Cutting a seven-site cluster with 13 bonds into fragments: lower bounds in the Hubbard model

The seven sites have one orbital each, and the 13 bonds are 1–2–3–4–5, 6–7, 1–3, 1–4, 1–5, 1–6, 1–7, 2–4, 2–6 and 3–6. The Hamiltonian is H = −t Σ hᵢⱼ + U Σ nᵢ↑nᵢ↓, where hᵢⱼ = Σσ (c†ᵢσ cⱼσ + h.c.) hops along a bond. Here t = 1 and U = 8, so energies are in units of t.

We bound E₀, the lowest energy of this finite lattice model with seven electrons, using interacting pieces of at most four sites.

Bounds are rounded outwards (lower ones down, upper ones up, after a tiny safety margin that can shift even round values), unless marked “about”. Gaps and percentages come from the printed numbers.

From above, the best determinant found gives −2.351 and a Lanczos vector of spin 1/2 over 1225 determinants gives E₀ ≤ −2.818, with a hopping energy of −5.08. For a lower bound, put xᵢ = nᵢ − 1 and qᵢ = xᵢ²/2. Since Σxᵢ = 0, the on-site terms equal 8Σqᵢ, and any multiple μΣxᵢ can be subtracted. If H is cut into pieces, E₀ is at least the sum of their lowest eigenvalues, each taken over all electron numbers N and spins S (Anderson's bound).

Start with the bonds. Each term is shared equally among those of the 13 pieces that contain it. Here μ = 0. Like pieces share a row.

piece | how many | N, S | energy ≥
−h₁₂ + (4/3)q₁ + 2q₂ | 4 | 2, 0 | −1.3334
−h₁₅ + (4/3)q₁ + 4q₅ | 2 | 2, 0 | −1.0704
−h₂₃ + 2(q₂ + q₃) | 5 | 2, 0 | −1.2361
−h₄₅ + 2q₄ + 4q₅ | 2 | 2, 0 | −1.0001

So E₀ ≥ −4×1.3334 − 2×1.0704 − 5×1.2361 − 2×1.0001 = −15.6551. The pieces' ground states disagree: ⟨q₄⟩ is 0.100 in {4, 5} but 0.154 in {1, 4} (the symmetry-averaged trial state has 0.045). Moving a little of a term to the piece where it contributes the higher energy raises the sum.

The next table tunes the shares, then adds a free-electron piece that spans the whole graph (its minimum is −Σ|one-electron levels|), and then lets overlapping pieces trade terms Sᵢ·Sⱼ, xᵢxⱼ and longer hops that cancel in the sum. Each entry has its own tuned μ.

pieces | how many | sites in each | equal | tuned | free piece | trades | gap/hopping energy | seconds
bonds | 13 | 2 | −15.66 | −15.53 | −8.12 | −8.12 | 104% | 0.7
connected triples | 23 | 3 | −8.20 | −5.70 | −5.51 | −5.36 | 50% | 2.3
triangles | 9 | 3 | −6.40 | −5.70 | −5.51 | −5.50 | 53% | 0.7
connected sets of four | 27 | 4 | −6.32 | −4.27 | −4.27 | −4.03 | 24% | 5.1
fused triangles (joined in pairs where they share a bond) | 9 | 4 | −4.92 | −4.29 | −4.29 | −4.14 | 26% | 1.2

For the connected sets of four, the three steps remove 59%, 0% and 7% of the equal shares' gap. Without the free piece, the tuned bonds do worse than simply dropping U, which gives about −10.07.

Here is a whole certificate on the connected sets of four, with the shares from the column “tuned” rounded. Here μ = 0.54. 12 pieces are left with no terms. Pieces that come out identical are added into one. Copies are images under the symmetries of H. A piece's slack is its mean in the symmetry-averaged trial state less its bound.

piece | copies | N, S | energy ≥ | slack
−0.22(h₁₂ + h₁₃) − 0.24h₁₄ − 0.36h₂₃ − 0.4(h₂₄ + h₃₄) − 0.04q₁ + 1.96(q₂ + q₃) + 2.42q₄ − 0.09x₁ − 0.13x₄ | 2 | 4, 0 | −0.569 | 0.248
0.02q₁ | 1 | 1, 1/2 | −0.001 | 0.002
−0.2h₁₂ − 0.34h₁₄ − 0.44(h₁₅ + h₄₅) − 0.21h₂₄ + 1.49q₁ + 0.44q₂ + 1.62q₄ + 3.81q₅ − 0.07x₁ − 0.25x₂ − 0.08x₄ − 0.28x₅ | 4 | 4, 0 | −0.560 | 0.167
−0.11(h₁₂ + h₂₄ + h₂₆) − 0.04(h₁₄ + h₁₆) + 0.16q₁ + 1.56q₂ + 0.14(q₄ + q₆) − 0.04(x₁ + x₄ + x₆) − 0.07x₂ | 2 | 4, 0 | −0.125 | 0.048
−0.05h₁₂ − 0.06(h₁₅ + h₁₇) + 0.89q₁ − 0.01q₂ + 0.11(q₅ + q₇) | 2 | 4, 1 | −0.059 | 0.025
−0.03h₂₃ − 0.12(h₂₄ + h₃₄ + h₄₅) + 0.12(q₂ + q₃) + 1.72q₄ + 0.16q₅ + 0.01(x₂ + x₃) − 0.03x₄ + 0.02x₅ | 2 | 4, 1 | −0.137 | 0.042
−0.22h₂₃ − 0.16(h₂₄ + h₂₆ + h₃₄ + h₃₆) + 1.41(q₂ + q₃) + 0.34(q₄ + q₆) + 0.01(x₂ + x₃) − 0.14(x₄ + x₆) | 1 | 4, 0 | −0.292 | 0.099

So E₀ ≥ −2×0.569 − 0.001 − 4×0.560 − 2×0.125 − 2×0.059 − 2×0.137 − 0.292 = −4.313. The slacks of all copies add up to 1.495, which is this certificate's gap, and 45% of that lies in the piece on {1, 2, 4, 5} and its images. The best entry in the table of all the cuts gives −4.03 ≤ E₀ ≤ −2.818.